Bounds on the charge gap of an acyclic C₁₃H₁₅ radical in the Hubbard model

The molecule is C₁₃H₁₅, with the SMILES [CH2]C=C(C=C)C=CC=CC(=C)C=C. Its 13 carbons, numbered in that order, have one π orbital each, and the 12 bonds are 1–2–3–4–5, 6–7–8–9–10–11, 12–13, 3–6 and 10–12. The Hamiltonian is H = −t Σ hᵢⱼ + U Σ nᵢ↑nᵢ↓, where hᵢⱼ = Σσ (c†ᵢσ cⱼσ + h.c.) hops along a bond. Here t = 1 and U = 8, so energies are in units of t.

E(N) is the lowest energy of this finite lattice model with N π electrons and any spin. We bound Δ = E(14) + E(12) − 2E(13), the model's ionization energy less its electron affinity.

Bounds are rounded outwards (lower ones down, upper ones up). Differences and percentages come from the printed numbers.

The Hückel levels are ±2.074, ±1.932, ±1.414, ±1, ±0.835, ±0.518 and 0, so 13 free electrons leave an open shell, with one in the orbital at 0. Atom by atom, the frontier orbital is (0.41, 0, −0.41, 0, 0.41, 0, 0.41, 0, −0.41, 0, 0.41, 0, 0) at 0. The graph is bipartite, so particle–hole symmetry gives E(14) = E(12) + 8.

energy | N = 12 | N = 13 | N = 14 | second difference
free electrons | −15.546 | −15.546 | −15.546 | 0.000
least interaction energy | 0 | 0 | 8 | 8
best determinant found (upper bounds) | −3.985 | −2.949 | 4.015 | 5.928
matrix-product state (upper bounds) | −5.659 | −4.006 | 2.341 | 4.694

To prove Δ > 0, lower bounds on E(12) and E(14) must add up to more than 2×(−4.006) = −8.012. For each N we minimize ⟨H⟩ over moments for which ⟨A†B⟩ is a positive semidefinite matrix and ⟨A†(Σnᵢ − N)⟩ = 0, averaging over the symmetry (1↔5, 2↔4), and verify the dual solution in interval arithmetic. For N = 13 every multiplet has a member with total Sᶻ = ½, so that is fixed too. Rung 0 draws A and B from 1, cᵢσ, nᵢ, nᵢ↑nᵢ↓, cᵢ↑cᵢ↓ and the spins Sᵢ, and each later rung adds a family, all together with adjoints, spin-rotated images and i ↔ j.

rung | added | most moments | seconds | E(12) ≥ | E(13) ≥ | E(14) ≥ | Δ ≥ | Δ ≤
0 | – | 484 | 0.5 | −15.547 | −15.547 | −7.547 | −15.082 | 27.776
1 | nᵢ↓cᵢ↑ on the 13 atoms | 656 | 0.8 | −7.421 | −5.051 | 0.579 | 1.170 | 6.784
2 | Sᶻᵢcⱼ↑ + S⁻ᵢcⱼ↓ on the 12 bonds | 1233 | 3.7 | −6.563 | −4.466 | 1.437 | 2.886 | 5.614
3 | Sᶻᵢcₖ↑ + S⁻ᵢcₖ↓ on the 13 pairs i, k two bonds apart | 2231 | 15 | −6.308 | −4.206 | 1.692 | 3.396 | 5.094
4 | Sᶻᵢ(nⱼ↓ − ½)cⱼ↑ + S⁻ᵢ(nⱼ↑ − ½)cⱼ↓ on the 12 bonds | 3416 | 49 | −6.074 | −4.121 | 1.926 | 3.864 | 4.924
5 | c†ᵢσ cⱼσ′ and cᵢσ cⱼσ′ on the 12 bonds | 4149 | 71 | −6.022 | −4.116 | 1.978 | 3.968 | 4.914
6 | Sᵢ×Sⱼ on the 12 bonds | 4474 | 91 | −6.012 | −4.075 | 1.988 | 3.988 | 4.832

Rung 1 is the first to prove Δ > 0. By the last, 13 electrons are favoured over both 12 and 14 for every chemical potential between −4.006 + 6.012 = 2.006 and 1.988 + 4.006 = 5.994. Rung 2 shows that the determinants' 5.928 is too high. The last brackets on the three energies are 0.353, 0.069 and 0.353 wide, which makes that on Δ 0.844 wide, or 18% of the trial states' |Δ|.

Rung 3 gives these bounds when it is told less about the sector.

rung 3 with | E(12) ≥ | E(13) ≥ | E(14) ≥ | Δ ≥ | Δ ≤
no condition on Sᶻ | −6.308 | −4.228 | 1.692 | 3.396 | 5.138
only ⟨Σnᵢ⟩ = N | −6.308 | −4.228 | 1.692 | 3.396 | 5.138

These are some of the last rung's uncertified moments, with the symmetry-averaged trial states' in brackets.

moment | N = 12 | N = 13 | N = 14
⟨n₁⟩ | 0.965 (0.961) | 1.000 (1.000) | 1.035 (1.040)
⟨n₂⟩ | 0.933 (0.926) | 1.000 (1.000) | 1.067 (1.074)
⟨n₃⟩ | 0.858 (0.812) | 1.000 (1.000) | 1.142 (1.188)
⟨n₆⟩ | 0.888 (0.865) | 1.000 (1.000) | 1.112 (1.135)
⟨n₇⟩ | 0.891 (0.859) | 1.000 (1.000) | 1.109 (1.141)
⟨n₈⟩ | 0.898 (0.900) | 1.000 (1.000) | 1.102 (1.100)
⟨n₉⟩ | 0.895 (0.906) | 1.000 (1.000) | 1.105 (1.095)
Σ⟨nᵢ↑nᵢ↓⟩ | 0.394 (0.396) | 0.461 (0.448) | 1.394 (1.396)

For other values of U rung 3 gives:

U | E(12) | E(13) | E(14) | Δ ≥ | trial Δ | Δ ≤
1 | [−13.078, −13.025] | [−12.670, −12.616] | [−12.078, −12.025] | 0.076 | 0.182 | 0.290
2 | [−11.191, −11.019] | [−10.394, −10.244] | [−9.191, −9.019] | 0.106 | 0.450 | 0.750
4 | [−8.699, −8.269] | [−7.255, −7.000] | [−4.699, −4.269] | 0.602 | 1.462 | 1.972
16 | [−4.630, −3.949] | [−2.184, −2.088] | [11.370, 12.051] | 10.916 | 12.278 | 12.470